Gap of a frustration-free condensate with 4 modes

N bosons with annihilators a, b, c, d have the Hamiltonian H/N, where H = 2B₁†B₁ + B₂†B₂ + B₃†B₃ + B₄†B₄ + 2B₅†B₅ + B₆†B₆ and
B₁ = a² − ac
B₂ = a² − bc
B₃ = a² − bd
B₄ = ab − b²
B₅ = bc − d²
B₆ = cd − d²
Bound the least nonzero level Δ as N → ∞.

All bounds are rounded outwards (lower ones down, upper ones up). The percentage width comes from the printed bounds.

H is a sum of positive terms hᵢⱼ, one for each pair of particles. On monomials in the creation operators it acts by differentiation, and is an integer matrix. Two particles: H = [[8,−2,−1,−1,0,0], [−4,2,0,0,0,0], [−2,0,3,0,0,−4], [−2,0,0,1,0,0], [0,0,0,0,1,−2], [0,0,−2,0,−1,6]] on a²,ac,bc,bd,cd,d²; H = [[1,−2], [−1,2]] on ab,b²; and H = 0 on any other pair. So a pair term has norm at most 9.718.

Upper bounds. A condensate φ on which every B vanishes has zero energy. Move one boson to an eigenvector of the weighted sum of ∇B∇Bᵀ/|φ|². That state is an eigenstate of H/N up to an error of order 1/√N, so each nonzero eigenvalue x is at least Δ. For example, by amplitudes a:b:c:d,
0:0:1:0 has [[2,0,0,0], [0,3,0,0], [0,0,0,0], [0,0,0,1]], x(x − 1)(x − 2)(x − 3) = 0, so Δ ≤ 1.
1:1:1:1 has [[11,−5,−4,−2], [−5,5,3,−3], [−4,3,6,−5], [−2,−3,−5,10]]/4, x(16x³ − 128x² + 283x − 121) = 0, so Δ ≤ 0.5591.

Lower bounds. H² sums products of pair terms that coincide (≥ 0), share one particle (T) or are disjoint (R ≥ 0). If T + tR ≥ κH for n particles and some fixed t, averaging over the n-subsets of N particles gives T + tR(n − 3)/(N − 3) ≥ κH(N − 2)/(n − 2). For large N the left side is at most H², so Δ ≥ κ/(n − 2).

Lower bounds on Δ as n grows. Knabe's version uses only the n-particle gap ε and the pair term's norm, and the other columns are κ/(n − 2):
n | largest matrix | gap ε of H ≥ | Knabe (ε − 9.718)/(n − 2) | t = 0 | t = 1 | t = 100 | seconds
3 | 19 | 0.5933 | none | fails (≈ −4.0) | fails (≈ −4.0) | fails (≈ −4.0) | 0.02
4 | 34 | 1.063 | none | fails (≈ −2.2) | fails (≈ −1.5) | fails (≈ −0.15) | 0.03
5 | 55 | 1.575 | none | fails (≈ −1.3) | fails (≈ −0.67) | 0.420 | 0.03
7 | 119 | 2.784 | none | fails (≈ −0.62) | fails (≈ −0.16) | 0.534 | 0.06
10 | 285 | 4.71 | none | fails (≈ −0.20) | 0.133 | 0.5501 | 0.4

So 0.5501 ≤ Δ ≤ 0.5591, a width of 1.6% of the upper bound. A worst state (uncertified) at n = 10, t = 100 has mean composition 22:28:27:23%, against 25:25:25:25% for the best condensate above.